Replacing the long-range repulsion in an eight-dot piece of the triangular lattice by a short-range lower bound

The dots, with one orbital each, lie on a triangular grid:

 1   2   3   4
   5   6   7   8

The 13 nearest-neighbour bonds are 1–2–3–4, 5–6–7–8, 1–5, 2–5, 2–6, 3–6, 3–7, 4–7 and 4–8. The Hamiltonian is H = −t Σ hᵢⱼ + U Σ nᵢ↑nᵢ↓ + Σ Vᵢⱼnᵢnⱼ, where hᵢⱼ = Σσ (c†ᵢσ cⱼσ + h.c.) hops along a bond. Here t = 1 and U = 6, so energies are in units of t. The last sum has each pair of dots once. At r spacings apart, Vᵢⱼ is 3/r rounded to 0.01.

E₀ is the lowest energy of this finite extended Hubbard model with seven electrons. How much of the repulsion can a short-range model keep, while staying below it as an operator?

Bounds are rounded outwards (lower ones down, upper ones up), and the uniform repulsion W is rounded down. Errors come from the printed numbers.

Up to one-body terms the repulsion is ½Σᵢⱼ Vᵢⱼnᵢnⱼ, with Vᵢᵢ = U. Its rows for inequivalent dots are:
dot 1: 6.00, 3.00, 1.50, 1.00, 3.00, 1.73, 1.13, 0.83
dot 2: 3.00, 6.00, 3.00, 1.50, 3.00, 3.00, 1.73, 1.13
dot 3: 1.50, 3.00, 6.00, 3.00, 1.73, 3.00, 3.00, 1.73
dot 4: 1.00, 1.50, 3.00, 6.00, 1.13, 1.73, 3.00, 3.00

Put xᵢ = nᵢ − ρᵢ, with ρ = (1.41, 0.5, 0.73, 0.86, 0.86, 0.73, 0.5, 1.41) rounded from the symmetry-averaged density of H's numerical ground state, so that Σxᵢ = 0; all eigenvalues below are on such neutral vectors. If V − W is positive semidefinite on them, dropping ½x·(V − W)x can only lower the energy. This is Onsager's argument, and it leaves the repulsion W and a one-body potential. The simpler model's ground state, tried in the full H, also gives an upper bound. A uniform on-site W can be as large as V's least eigenvalue, 1.980, whose charge pattern is (0.26, −0.50, 0.39, −0.15, −0.15, 0.39, −0.50, 0.26). With W = 1.97, the dropped term's mean in H's numerical ground state is spread over V's eigenvectors as follows.

eigenvalue v | ⟨x²⟩ along it | ½(v − 1.97)⟨x²⟩
1.980 | 0.4682 | 0.002
2.045 | 0.5994 | 0.022
2.789 | 0.3852 | 0.158
2.887 | 0.4420 | 0.203
3.923 | 0.3998 | 0.390
4.855 | 0.2558 | 0.369
8.553 | 0.1254 | 0.413

A small semidefinite program then chooses, for each of two ranges, a W that is positive semidefinite on neutral vectors and makes that mean nearly least, and V − W ⪰ 0 is checked exactly after rounding. The table has one entry of each symmetry class where some W isn't 0.

dot or pair | V | W on-site | W up to one bond
1 | 6.00 | 2.38 | 4.75
2 | 6.00 | 1.88 | 3.84
3 | 6.00 | 1.68 | 3.57
4 | 6.00 | 2.40 | 4.86
1–2 | 3.00 | 0 | 1.45
1–5 | 3.00 | 0 | 1.96
2–3 | 3.00 | 0 | 0.98
2–5 | 3.00 | 0 | 1.46
2–6 | 3.00 | 0 | 0.75
3–4 | 3.00 | 0 | 1.25
3–6 | 3.00 | 0 | 0.71

Each interacting model's energy is certified by Cholesky factorization in every spin sector, in about 2.3 s. The best determinant found gives 35.099, which is 0.608 above the last row's upper bound. Errors are measured from that bound, as shares of this correlation energy.

W | largest eigenvalue of V − W | dropped term's mean in H's state | Σ⟨nᵢ↑nᵢ↓⟩ in the simpler model | E₀ ≥ | E₀ ≤ | lower bound's error
none (Hartree) | 8.55 | 4.193 | 1.57 | 29.491 | 36.098 | 822%
uniform on-site | 6.58 | 1.557 | 1.44 | 32.729 | 34.775 | 290%
on-site | 6.31 | 1.427 | 1.43 | 32.877 | 34.744 | 265%
up to one bond | 0.98 | 0.188 | 1.36 | 34.298 | 34.495 | 32%
all of V | 0.00 | 0.000 | 1.36 | 34.490 | 34.491 | –

Cutting V off in the fluctuations x, while keeping the one-body potential, isn't safe. Taking U alone or U and the bonds' Vᵢⱼ as W leaves least eigenvalues of −4.02 and −3.97 in V − W, and gives energies of about 37.751 and 34.331, the first of which is above E₀.